An infinite flat honeycomb sheet of InBi, with a cell of 9 bohr and model ions

The sheet has two axes of 9 bohr at 120°, and each cell holds In at (1/3, 2/3, 0) and Bi at (2/3, 1/3, 0), given as two fractions of those axes and a height z in bohr. The atoms are clamped model ions, with Z = 3, r_c = 1.1 for In, and Z = 5, r_c = 1.1 for Bi. They repel as point charges, and attract an electron by −Z[erf(2r/r_c + 2) + erf(2r/r_c − 2)]/2r. Electrons, N = 8 per cell, move in all of three-dimensional space with kinetic energy p²/2 and repulsion 1/r (atomic units). Bound the ground-state energy per cell, e, in the limit of large periodic supercells.

Bounds are rounded outwards (lower ones down, upper ones up). Gaps and percentages come from the printed numbers.

From below. Replace the repulsion by erf(r/s)/r with s = 2, which is smaller and has a positive Fourier transform. Its energy then lies above its tangent at any reference charge (Onsager). Neutralize each ion by Gaussian clouds ∝ exp(−r²/w²), with the charges In 1.6 (w = 2.2) + 1.4 (w = 3); Bi 5 (w = 2.1). The electrons become independent, and a cloud of charge q adds q erf(r/√(w² + s²))/r to its ion's potential, which makes it short-ranged:

r | 0.6 | 1 | 2 | 4 | 6
In | 0.54 | −0.18 | −0.56 | −0.064 | −0.0055
Bi | 1.1 | −0.12 | −0.80 | −0.064 | −0.0029

The constants per cell are −N/(s√π) = −2.257 for the electrons' self-energy, −5.164 for the clouds', and 0.530 from the leftover repulsions Σqq′ erfc(d/√(w² + w′² + s²))/d between sites at distance d. They come from these pairs, at unrounded d:

pair | d | number per cell | energy
In–Bi | 5.196 | 3 | 0.517
In–In | 9.000 | 3 | 0.009
Bi–Bi | 9.000 | 3 | 0.003
others | – | – | 0.001

Neumann walls can only lower the levels, so cut space at a centred slab of thickness 12. Outside it the potential exceeds −0.0085, so nothing there lies below the Fermi level, −0.117. Each screened ion's potential is negative from the walls on, so adding its mirror images lowers the potential inside and makes it periodic. Those bands are certified with 1277 cosine and plane waves, where a Schur complement for the others costs 0.0021, and on 81 k-points, where concavity in k costs 0.011. With both allowances they sum to at least −2.096, and the occupied ones, with all but the farthest waves' part of that complement, are:

band | parity | near k = 0 | sampled range | electrons | energy
1 | even in z | −0.450 | −0.450 to −0.415 | 2 | −0.858
2 | even in z | −0.173 | −0.313 to −0.173 | 2 | −0.562
3 | even in z | −0.173 | −0.225 to −0.173 | 2 | −0.397
4 | odd in z | −0.157 | −0.157 to −0.117 | 1.95 | −0.260
5 | even in z | −0.153 | −0.153 to −0.004 | 0.05 | −0.007
The energies total −2.084. Concavity, the farthest waves and rounding take off another 0.012.

From above. Take Bloch orbitals that vanish on the walls (1168 waves, periodic parts frozen around each of 25 k-points). Confining the electric field to the slab can only raise its energy (Thomson), which bounds the electrostatics by an Ewald sum over mirror images, whose cores only repel. The freezing damps exchange at separation r by no more than a factor 1 − (r/21)², and what lies beyond is negative and dropped.

trial state | kinetic | ions and Hartree ≤ | exchange ≤ | e ≤ | time
unpolarized | 2.276 | −7.752 | −1.766 | −7.24 | 7 s

The lower bound depends on the clouds as follows, each with its own s. The sums list the three constants in the order above, and gaps are relative to the trial state's exchange energy.

clouds | s | constants + bands | e ≥ | gap to −7.24, over 1.766 | time
points (w = 0) | 2.9 | −1.556 − 6.615 + 0.098 − 1.752 | −9.83 | 147% | 2 s
In 3 (w = 2.5); Bi 5 (w = 2.1) | 2 | −2.257 − 5.189 + 0.485 − 2.026 | −8.99 | 99% | 2 s
In 1.6 (w = 2.2) + 1.4 (w = 3); Bi 5 (w = 2.1) | 2 | −2.257 − 5.164 + 0.530 − 2.096 | −8.99 | 99% | 2 s

At fixed clouds, s trades two losses, measured here in the best trial state: the dropped repulsion erfc(r/s)/r, mirror images included, and the energy of the density's fluctuations about its mean.

s | dropped repulsion | fluctuations | constants + bands | e ≥
0.9 | 0.147 | 3.38 | −5.015 − 5.906 + 0.306 − 0.498 | −11.12
1.4 | 0.360 | 1.73 | −3.224 − 5.603 + 0.383 − 0.995 | −9.44
2 | 0.736 | 0.936 | −2.257 − 5.164 + 0.530 − 2.096 | −8.99
2.5 | 1.14 | 0.619 | −1.805 − 4.784 + 0.705 − 3.245 | −9.13
3 | 1.60 | 0.436 | −1.505 − 4.417 + 0.932 − 4.506 | −9.50

The walls can also be moved in. The spreads are the electrons' uncertified rms z.

slab | potential outside ≥ | e ≥ (Neumann) | spread | e ≤ (Dirichlet) | spread
7 | −0.24 | −9.38 | some at the floor | −6.87 | 1.27
10 | −0.035 | −9.01 | 1.64 | −7.21 | 1.56
12 | −0.0085 | −8.99 | 1.62 | −7.24 | 1.62

So −8.99 ≤ e ≤ −7.24, a gap of 0.219 per electron. Per cell it is 99% of the trial exchange energy and 24% of the upper bound's size. Narrowing the slab to 7 costs 0.39 below and 0.37 above, and there the proved floor outside, which is not sharp, limits the Fermi level. At s = 2 the two losses make up 42.1% and 53.5% of the gap, and the band sum's allowances 0.7%, which leaves 3.7% for the rest.